The anatomy of a DQG certificate for fluoroallene (H₂CCCHF) with C1–C2 at 2.6 Å, (10e, 10o)

The model geometry is Cs, with these bond lengths in Å: C1–C2 1.29; C2–C3 1.30; C3–F 1.35; C1–H1, C1–H2 1.08; C3–H3 1.08. Angles: C1–C2–C3 180°, F–C3–C2 123°, H1–C1–C2 122°, H3–C3–C2 125°. Dihedrals: H1–C1–C3–F −91°, H3–C3–C1–H1 89°. From there C1–C2 is set to 2.6 Å, the pieces moving rigidly. H is the Coulomb Hamiltonian of 10 electrons in the 10 natural orbitals of a ¹A′ CASSCF/cc-pVDZ solution, with 10 inner orbitals (8 a′, 2 a″) kept full. This finite model is defined by its integrals in double precision, and its lower bounds say nothing about the continuum.

Orbitals (Cs labels; main atomic weights):
1 (a′): σ(C2–C3, C3–H3); C3 2s 35%, C2 2s 22%, H3 1s 14%
2 (a′): σ(C2–C3, C3–H3); C3 2p 52%, H3 1s 28%
3 (a″): π(C2–C3); C2 2p 51%, C3 2p 48%
4 (a′): σ(C1–C2); C1 2p 34%, C2 2p 32%, C2 2s 22%
5 (a′): π(C1–C2); C1 2p 51%, C2 2p 45%
6 (a′): π*(C1–C2); C1 2p 49%, C2 2p 47%
7 (a′): σ*(C1–C2); C1 2p 40%, C2 2p 21%, C2 2s 21%
8 (a″): π*(C2–C3); C2 2p 49%, C3 2p 48%
9 (a′): σ*(C3–H3); H3 1s 41%, C3 2s 35%
10 (a′): σ*(C2–C3); C3 2p 36%, C2 2p 23%, C2 2s 17%

The determinant Φ with occupations |2222200000⟩ lies at −214.2538 hartree. E is H's lowest singlet eigenvalue, in millihartree (mEh) from there, and −E will be called the correlation energy. Which spin and symmetry blocks of the D, Q and G conditions carry the lower bound, and which squares hold its slack?

Energy bounds are rounded outwards (lower ones down, upper ones up). The gaps and percentages that follow come from the printed numbers, except the channels' shares in Φ and Ψ, which are rounded to add up to 100%.

⟨H⟩ is linear in the one- and two-electron density matrices (the moments), so its minimum under conditions that every state obeys is a lower bound, here certified in interval arithmetic. The minimizing moments are called the optimum. With annihilators a, occupations n = a†a and their total N, ⟨B†B⟩ ≥ 0 for any linear combination B of monomials aa (D), a†a† (Q) or a†a (G). The moments are spin-invariant, and obey the sum rules ⟨X(N − 10)⟩ = ⟨XS_z⟩ = 0 for X = 1 or a†a. So the 10 electrons form 15 singlet and 30 triplet pairs, as do the 10 holes. The singlet operators are P(p,q) = (a_p↑a_q↓ + a_q↑a_p↓)/√2, P(p,p) = a_p↑a_p↓ and C(p,q) = (a†_p↑a_q↑ + a†_p↓a_q↓)/√2, and the triplets are represented by R(p,q) = a_p↑a_q↑ and M(p,q) = a†_p↑a_q↓. Each condition thus splits into a singlet and a triplet channel, which are matrices with a row for each operator.

Full CI (9,996 ¹A′ functions) gives a state Ψ with the leading weights |2222200000⟩ 0.427, |2222020000⟩ 0.233, |2221111000⟩ 0.128, |2220202000⟩ 0.070, |2220022000⟩ 0.057, |2202200200⟩ 0.013 and occupations 1.983, 1.977, 1.901, 1.575, 1.219, 0.777, 0.433, 0.099, 0.021, 0.016. With such a weight, Φ may lie well above the Hartree–Fock determinant, which would make relative gaps look smaller. Ψ proves E ≤ −349.4 and is numerically exact, so a lower bound's gap to that is its own slack. DQG gives E ≥ −388.3 in 3.0 s, a gap of 38.9 mEh, or 11% of the correlation energy.

The multipliers found write H − L = Σ w B†B, with L the bound and w ≥ 0 in mEh, up to the sum rules and the spin average. So in Φ the squares add up to −L = 388.3 mEh. These are the largest, with the leading terms of each normalized B (all such details are uncertified).
block | terms of B that annihilate Φ | its other terms | w | ⟨B†B⟩ in Φ | product
G singlet A′ | 0.40 C(2,9) − 0.39 C(1,2) + 0.34 C(9,10) + … | 0.23 C(6,5) − 0.16 C(7,4) − 0.13 C(3,3) − 0.12 C(1,1) + 0.10 C(5,5) + … | 1120 | 0.085 | 95.2
G singlet A′ | 0.43 C(2,10) − 0.39 C(1,9) + 0.32 C(4,7) + … | −0.24 C(6,5) + 0.16 C(7,4) + 0.15 C(2,2) − 0.15 C(5,5) − 0.13 C(4,4) + … | 872 | 0.099 | 86.3
G singlet A′ | 0.34 C(3,8) − 0.32 C(2,10) + 0.29 C(9,9) + … | −0.26 C(4,4) + 0.24 C(2,2) − 0.22 C(5,5) + 0.21 C(1,1) + 0.13 C(8,3) + … | 1556 | 0.030 | 46.7
Q singlet A′ | 0.54 P†(1,1) + 0.51 P†(2,2) + 0.33 P†(4,4) + … | 0.17 P†(7,7) + 0.12 P†(6,6) + 0.11 P†(8,8) + 0.05 P†(9,9) + 0.05 P†(10,10) + … | 267 | 0.061 | 16.3
That is 63% of the sum.

In Ψ they add up to the gap, and the bound would be exact if every B annihilated Ψ. These are the largest there.
block | terms of B that annihilate Φ | its other terms | w | ⟨B†B⟩ in Ψ | product
G singlet A′ | 0.34 C(3,8) − 0.32 C(2,10) + 0.29 C(9,9) + … | −0.26 C(4,4) + 0.24 C(2,2) − 0.22 C(5,5) + 0.21 C(1,1) + 0.13 C(8,3) + … | 1556 | 0.0015 | 2.33
G singlet A′ | 0.41 C(6,10) − 0.36 C(5,10) + 0.33 C(1,6) + … | −0.14 C(1,1) + 0.13 C(2,2) + 0.11 C(7,5) + 0.05 C(6,1) + 0.05 C(6,2) + … | 237 | 0.0065 | 1.54
G triplet A′ | 0.54 M(2,10) + 0.53 M(1,10) − 0.49 M(1,9) + … | 0.08 M(8,3) − 0.05 M(10,2) + 0.05 M(9,1) + 0.04 M(6,5) − 0.03 M(10,1) + … | 684 | 0.0022 | 1.50
G triplet A′ | 0.51 M(4,4) + 0.38 M(5,5) − 0.31 M(6,6) + … | 0.09 M(6,5) + 0.04 M(7,4) + 0.02 M(8,3) − 0.02 M(7,5) + … | 66.4 | 0.022 | 1.46
That is 18% of the sum.

Each channel's share of those two sums, over all its squares before rounding, and the bound without it:
channel | rows | in Φ | in Ψ | E ≥ without it | factor on the gap
D singlet | 55 | 11% | 10% | −399.3 | ×1.28
D triplet | 45 | < 1% | 7% | −390.3 | ×1.05
Q singlet | 55 | 16% | 13% | −406.2 | ×1.46
Q triplet | 45 | < 1% | 4% | −388.9 | ×1.02
G singlet | 100 | 68% | 45% | −2057 | ×43.9
G triplet | 100 | 5% | 21% | −401.5 | ×1.34

Without the G singlet, the optimum violates G, for example on orbitals 3 [π(C2–C3)], 5 [π(C1–C2)], 6 [π*(C1–C2)] and 8 [π*(C2–C3)]. Take B₁ = a†₃↑a₈↑, B₂ = a†₆↑a₅↑ and B₃ = a†₆↓a₅↓.
rounded mean of | Ψ | optimum
B₁†B₁ = (1−n₃↑)n₈↑ = n₈↑ − n₃↑n₈↑ | 0.040 | 0.233
B₂†B₂ = n₅↑(1−n₆↑) = n₅↑ − n₅↑n₆↑ | 0.560 | 0.109
B₃†B₃ = n₅↓(1−n₆↓) = n₅↓ − n₅↓n₆↓ | 0.560 | 0.109
B₁†B₂ = a†₈↑a₃↑a†₆↑a₅↑ = −a†₆↑a†₈↑a₅↑a₃↑ | 0.027 | −0.204
B₁†B₃ = a†₈↑a₃↑a†₆↓a₅↓ = −a†₆↓a†₈↑a₅↓a₃↑ | −0.033 | −0.168
B₂†B₃ = a†₅↑a₆↑a†₆↓a₅↓ = −a†₅↑a†₆↓a₆↑a₅↓ | −0.023 | −0.174
For B = B₁ + B₂ + B₃, the last column gives ⟨B†B⟩ = 0.233 + 0.109 + 0.109 − 2×0.204 − 2×0.168 − 2×0.174 = −0.641, against 1.102 in Ψ.

Without the Q singlet, the optimum violates Q, for example on orbitals 4 [σ(C1–C2)] and 7 [σ*(C1–C2)]. Take B₁ = a†₇↑a†₇↓ and B₂ = a†₄↑a†₄↓.
rounded mean of | Ψ | optimum
B₁†B₁ = (1−n₇↑)(1−n₇↓) = 1 − n₇↑ − n₇↓ + n₇↑n₇↓ | 0.708 | 0.595
B₂†B₂ = (1−n₄↑)(1−n₄↓) = 1 − n₄↑ − n₄↓ + n₄↑n₄↓ | 0.138 | 0.089
B₁†B₂ = a₇↓a₇↑a†₄↑a†₄↓ = a†₄↑a†₄↓a₇↓a₇↑ | −0.309 | −0.305
In the last column the cross term's size exceeds the Cauchy–Schwarz limit √(0.595×0.089) = 0.230. For B = B₁ + 2B₂, ⟨B†B⟩ = 0.595 + 4×0.089 − 4×0.305 = −0.269, against 0.024 in Ψ.

Without the G triplet, the optimum violates G, for example on orbitals 4 [σ(C1–C2)] and 5 [π(C1–C2)]. Take B₁ = a†₅↑a₅↓ and B₂ = a†₄↑a₄↓.
rounded mean of | Ψ | optimum
B₁†B₁ = (1−n₅↑)n₅↓ = n₅↓ − n₅↑n₅↓ | 0.075 | 0.044
B₂†B₂ = (1−n₄↑)n₄↓ = n₄↓ − n₄↑n₄↓ | 0.075 | 0.030
B₁†B₂ = a†₅↓a₅↑a†₄↑a₄↓ = a†₄↑a†₅↓a₅↑a₄↓ | −0.055 | −0.075
In the last column the cross term's size exceeds the Cauchy–Schwarz limit √(0.044×0.030) = 0.036. For B = B₁ + B₂, ⟨B†B⟩ = 0.044 + 0.030 − 2×0.075 = −0.076, against 0.040 in Ψ.

Without the D singlet, the optimum violates D, for example on orbitals 5 [π(C1–C2)] and 6 [π*(C1–C2)]. Take B₁ = a₅↓a₅↑ and B₂ = a₆↓a₆↑.
rounded mean of | Ψ | optimum
B₁†B₁ = n₅↑n₅↓ | 0.534 | 0.528
B₂†B₂ = n₆↑n₆↓ | 0.313 | 0.188
B₁†B₂ = a†₅↑a†₅↓a₆↓a₆↑ | −0.407 | −0.379
In the last column the cross term's size exceeds the Cauchy–Schwarz limit √(0.528×0.188) = 0.315. For B = B₁ + 2B₂, ⟨B†B⟩ = 0.528 + 4×0.188 − 4×0.379 = −0.236, against 0.158 in Ψ.

Without the D triplet, the optimum violates D, for example on orbitals 3 [π(C2–C3)] and 8 [π*(C2–C3)]. For B = a₈↑a₃↑, B†B = n₃↑n₈↑ has the mean 0.010 in Ψ, but −0.003 in that optimum.

Dropping a single symmetry block of G gives these lower bounds, and factors on the gap.
symmetry | rows | singlet | triplet
A′ | 68 | −2047 (×43.6) | −401.1 (×1.33)
A″ | 32 | −399.3 (×1.28) | −389.4 (×1.03)